Is Seidl's plan optimal for four electrons with a softened Coulomb repulsion?

On a continuous line, the unit cells from x = 0 to 8 have constant densities ρ = A 0.2, B 0.4, C 0.6, D 0.8, E 0.8, F 0.6, G 0.4, H 0.2. Pairs at distance d repel with w = 1/√(d² + 12.25). V is the least mean repulsion of any plan, a joint distribution of the 4 positions with density ρ.

Bounds on V are rounded outwards (lower ones down, upper ones up), and percentages come from the printed numbers. Numbers after “at least” are rounded down, and those after “within” up, as is the constant κ.

With ∫xρ = 16 and ∫x²ρ ≈ 77.33, the mean d² of a pair is at most (2/3)(77.33 − 256/4) ≈ 8.89, which would need a fixed centre of mass. As w is falling and convex in d², V ≥ 1.304.

The running totals of ρ are 0.2, 0.6, 1.2, 2, 2.8, 3.4, 3.8, 4. Seidl's plan puts particles where they reach t, t + 1, t + 2 and t + 3, for t uniform in (0, 1), moving linearly through
t | positions | repulsion, at the unrounded positions
0 | 0, 2.67, 4, 5.33 | 1.333
0.2 | 1, 3, 4.25, 5.67 | 1.390
0.4 | 1.5, 3.25, 4.5, 6 | 1.404
0.6 | 2, 3.5, 4.75, 6.5 | 1.404
0.8 | 2.33, 3.75, 5, 7 | 1.390
1 | 2.67, 4, 5.33, 8 | 1.333
Integrating over t gives V ≤ 1.384289. The plan would be optimal if w were convex in d, but w is concave below d ≈ 2.47. The tangent at d = 4.46 stays under w down to 0, and using it on that stretch makes w convex and gives V ≥ 1.335053. The two differ because neighbours come within 1.25.

A plan on cell centres becomes a continuous one, with the same distances, when all particles slide together across their cells. This one gives V ≤ 1.3819:
probability | cells | d | repulsion, rounded
0.2 | ADEF | 3, 4, 5, 1, 2, 1 | 0.21693 + 0.18814 + 0.16385 + 0.27472 + 0.24807 + 0.27472 = 1.36643
0.4 | BDEG | 2, 3, 5, 1, 3, 2 | 0.24807 + 0.21693 + 0.16385 + 0.27472 + 0.21693 + 0.24807 = 1.36857
0.2 | CCFF | 0, 3, 3, 3, 3, 0 | 0.28571 + 0.21693 + 0.21693 + 0.21693 + 0.21693 + 0.28571 = 1.43914
0.2 | CDEH | 1, 2, 5, 1, 4, 3 | 0.27472 + 0.24807 + 0.16385 + 0.27472 + 0.18814 + 0.21693 = 1.36643

For a lower bound, take any plan and round each coordinate up or down at random, independently and without bias, to a mesh of spacing h. That adds a variance of h²/6 on average, so if w″ ≤ κ the repulsion rises by at most κh²/6 for each pair, or κh² in all. Here w″ peaks at d² = 18.375, and κ = 0.00473 suffices. Whatever the plan, each cell's weight goes equally to its ends, giving node occupations m. So for any potential u on the nodes, the rounded plan costs at least the mesh bound, Σmu + min(repulsion − Σu), minimized over all their configurations. For h = 1, with an optimal u rounded:
x = 0, 1, 2, 3, 4, 5, 6, 7, 8: m = 0.1, 0.3, 0.5, 0.7, 0.8, 0.7, 0.5, 0.3, 0.1; u = 0, 0.0775, 0.1596, 0.2285, 0.2529, 0.2352, 0.1686, 0.0864, 0.0067
Rounded down, Σmu is 0.74085 and the minimum is 0.62757, with particles at 1, 4, 5 and 5.

Finer meshes, with upper bounds from sliding plans across cells of side h (the best of which stands for V in gap/V), give
h | nodes | mesh bound | κh², rounded up | V ≥ | V ≤ | gap/V | time
1 | 9 | 1.3684 | 0.0048 | 1.3636 | 1.3819 | 1.3% | 0.02 s
1/2 | 17 | 1.3745 | 0.0012 | 1.3733 | 1.3780 | 0.34% | 0.02 s
1/4 | 33 | 1.37602 | 0.00030 | 1.37572 | 1.37690 | 0.086% | 0.06 s
1/8 | 65 | 1.376420 | 0.000074 | 1.376346 | 1.376640 | 0.021% | 0.5 s
1/16 | 129 | 1.376521 | 0.000019 | 1.376502 | 1.376576 | 0.0054% | 4 s

In the finest mesh plan, particles can coincide, and the centre of mass has variance 0.079, against 0.30 in Seidl's. A particle's mean distance to its nearest neighbour, by its cell, is (uncertified)
cell | A | B | C | D | E | F | G | H
Seidl's plan | 2.33 | 1.75 | 1.38 | 1.26 | 1.26 | 1.38 | 1.75 | 2.33
mesh plan | 2.90 | 2.20 | 0.56 | 0.84 | 0.84 | 0.56 | 2.20 | 2.90

The best of these bounds are 1.376502 ≤ V ≤ 1.376576, so Seidl's plan is too high by at least 0.56%. Changing the range in w = 1/√(d² + s), and taking the better of the mesh h = 1/8 and the bounds from Seidl's plan:
s | V ≥ | V ≤ | Seidl's plan | which is
1 | 2.483976 | 2.484035 | 2.484035 | within 0.0024%, but not proved optimal
4 | 1.930785 | 1.931620 | 1.932954 | too high by at least 0.069%
30.25 | 0.97526 | 0.97538 | 0.98047 | too high by at least 0.52%
110.25 | 0.55079 | 0.55083 | 0.55228 | too high by at least 0.26%